Replacing the long-range repulsion in an acyclic C₁₁H₁₃ non-Kekulé triradical by a short-range lower bound

The molecule is C₁₁H₁₃, with the SMILES [CH2]C(=C)C=CC(=C)C=C([CH2])[CH2]. Its 11 carbons, numbered in that order, have one π orbital each, and the 10 bonds are 1–2–3, 4–5–6–7, 8–9–10, 2–4, 6–8 and 9–11. The Hamiltonian is H = −t Σ hᵢⱼ + U Σ nᵢ↑nᵢ↓ + Σ Vᵢⱼ(nᵢ − 1)(nⱼ − 1), where hᵢⱼ = Σσ (c†ᵢσ cⱼσ + h.c.) hops along a bond. Here t = 2.4 eV and U = 8 eV. The geometry is idealized as flat, with bonds of 1.4 Å and 120° angles; 1–2–4–5, 2–4–5–6, 4–5–6–8, 5–6–8–9 and 6–8–9–11 are trans. The last sum has each pair of atoms once. At r Å apart, Vᵢⱼ is the screened form U/(2√(1 + 0.6117r²)) rounded to 0.01 eV, which at the shortest distances gives 2.70 eV at 1.40 Å, 1.87 eV at 2.42 Å and 1.66 eV at 2.80 Å.

E₀ is the lowest energy of this finite Pariser–Parr–Pople model with 11 π electrons. How much of the repulsion can a short-range model keep, while staying below it as an operator?

Bounds are rounded outwards (lower ones down, upper ones up), and the uniform repulsion W is rounded down. Errors come from the printed numbers.

Up to one-body terms the repulsion is ½Σᵢⱼ Vᵢⱼnᵢnⱼ, with Vᵢᵢ = U. Some of its rows are:
atom 1: 8.00, 2.70, 1.87, 1.87, 1.31, 1.02, 0.98, 0.82, 0.69, 0.68, 0.59
atom 2: 2.70, 8.00, 2.70, 2.70, 1.87, 1.31, 1.16, 1.02, 0.82, 0.78, 0.69
atom 3: 1.87, 2.70, 8.00, 1.87, 1.66, 1.16, 0.98, 0.98, 0.78, 0.72, 0.68
atom 4: 1.87, 2.70, 1.87, 8.00, 2.70, 1.87, 1.66, 1.31, 1.02, 0.98, 0.82
atom 5: 1.31, 1.87, 1.66, 2.70, 8.00, 2.70, 1.87, 1.87, 1.31, 1.16, 1.02
atom 6: 1.02, 1.31, 1.16, 1.87, 2.70, 8.00, 2.70, 2.70, 1.87, 1.66, 1.31

Put xᵢ = nᵢ − 1, so that Σxᵢ = 0; all eigenvalues below are on such neutral vectors. If V − W is positive semidefinite on them, dropping ½x·(V − W)x can only lower the energy. This is Onsager's argument, and it leaves the repulsion W and a one-body potential. The simpler model's ground state, tried in the full H, also gives an upper bound. A uniform on-site W can be as large as V's least eigenvalue, 4.676 eV, whose charge pattern is (0.11, −0.36, 0.18, 0.35, −0.40, 0.55, −0.23, −0.33, 0.27, −0.07, −0.07). With W = 4.67 eV, the dropped term's mean in H's numerical ground state is spread over V's eigenvectors as follows.

eigenvalue v | ⟨x²⟩ along it | ½(v − 4.67)⟨x²⟩
4.676 | 0.5459 | 0.002
4.779 | 0.4972 | 0.027
4.876 | 0.4617 | 0.048
5.323 | 0.4138 | 0.135
5.799 | 0.2164 | 0.122
6.106 | 0.2164 | 0.155
6.158 | 0.1974 | 0.147
6.553 | 0.2072 | 0.195
8.344 | 0.0900 | 0.165
11.893 | 0.0313 | 0.113

A small semidefinite program then chooses, for each of three ranges, a W that is positive semidefinite on neutral vectors and makes that mean nearly least, and V − W ⪰ 0 is checked exactly after rounding. The table has each entry where some W isn't 0.

atom or pair | V | W on-site | W up to one bond | W up to two bonds
1 | 8.00 | 6.08 | 5.67 | 7.03
2 | 8.00 | 4.02 | 5.51 | 6.83
3 | 8.00 | 5.71 | 6.18 | 6.33
4 | 8.00 | 4.88 | 5.59 | 6.40
5 | 8.00 | 4.80 | 5.31 | 5.67
6 | 8.00 | 4.16 | 5.24 | 5.56
7 | 8.00 | 5.22 | 5.65 | 5.24
8 | 8.00 | 5.30 | 5.39 | 6.61
9 | 8.00 | 4.10 | 5.85 | 6.82
10 | 8.00 | 5.72 | 5.61 | 6.43
11 | 8.00 | 6.05 | 5.95 | 7.08
1–2 | 2.70 | 0 | 0.46 | 1.72
2–3 | 2.70 | 0 | 0.58 | 1.35
2–4 | 2.70 | 0 | 0.52 | 1.43
4–5 | 2.70 | 0 | 0.44 | 0.80
5–6 | 2.70 | 0 | 0.39 | 0.63
6–7 | 2.70 | 0 | 0.37 | 0.28
6–8 | 2.70 | 0 | 0.35 | 0.86
8–9 | 2.70 | 0 | 0.53 | 1.47
9–10 | 2.70 | 0 | 0.66 | 1.44
9–11 | 2.70 | 0 | 0.78 | 1.78
1–3 | 1.87 | 0 | 0 | 0.67
1–4 | 1.87 | 0 | 0 | 0.83
2–5 | 1.87 | 0 | 0 | 0.29
3–4 | 1.87 | 0 | 0 | 0.53
4–6 | 1.87 | 0 | 0 | 0.12
5–7 | 1.87 | 0 | 0 | −0.08
5–8 | 1.87 | 0 | 0 | 0.26
6–9 | 1.87 | 0 | 0 | 0.24
7–8 | 1.87 | 0 | 0 | 0.02
8–10 | 1.87 | 0 | 0 | 0.58
8–11 | 1.87 | 0 | 0 | 0.92
10–11 | 1.87 | 0 | 0 | 0.90

Each interacting model's energy is certified by Barta's inequality in Lieb's cone of spin-reflection-positive states, in about 4.7 s. The best determinant found gives −16.655 eV, which is 1.349 eV above the last row's upper bound. Errors are measured from that bound, as shares of this correlation energy.

W | largest eigenvalue of V − W | dropped term's mean in H's state | Σ⟨nᵢ↑nᵢ↓⟩ in the simpler model | E₀ ≥ | E₀ ≤ | lower bound's error
none (Hartree) | 11.89 | 7.828 | degenerate | −28.352 | – | 767%
uniform on-site | 7.22 | 1.109 | 1.57 | −19.197 | −17.913 | 88%
on-site | 6.89 | 0.784 | 1.52 | −18.838 | −17.950 | 62%
up to one bond | 5.24 | 0.407 | 1.49 | −18.429 | −17.986 | 32%
up to two bonds | 2.34 | 0.200 | 1.46 | −18.209 | −18.000 | 15%
all of V | 0.00 | 0.000 | 1.44 | −18.005 | −18.004 | –

Cutting V off in the fluctuations x, while keeping the one-body potential, isn't safe. Taking U alone or U and the bonds' Vᵢⱼ as W leaves least eigenvalues of −3.32 and −3.97 eV in V − W, and gives energies of about −14.766 and −17.765 eV, both above E₀.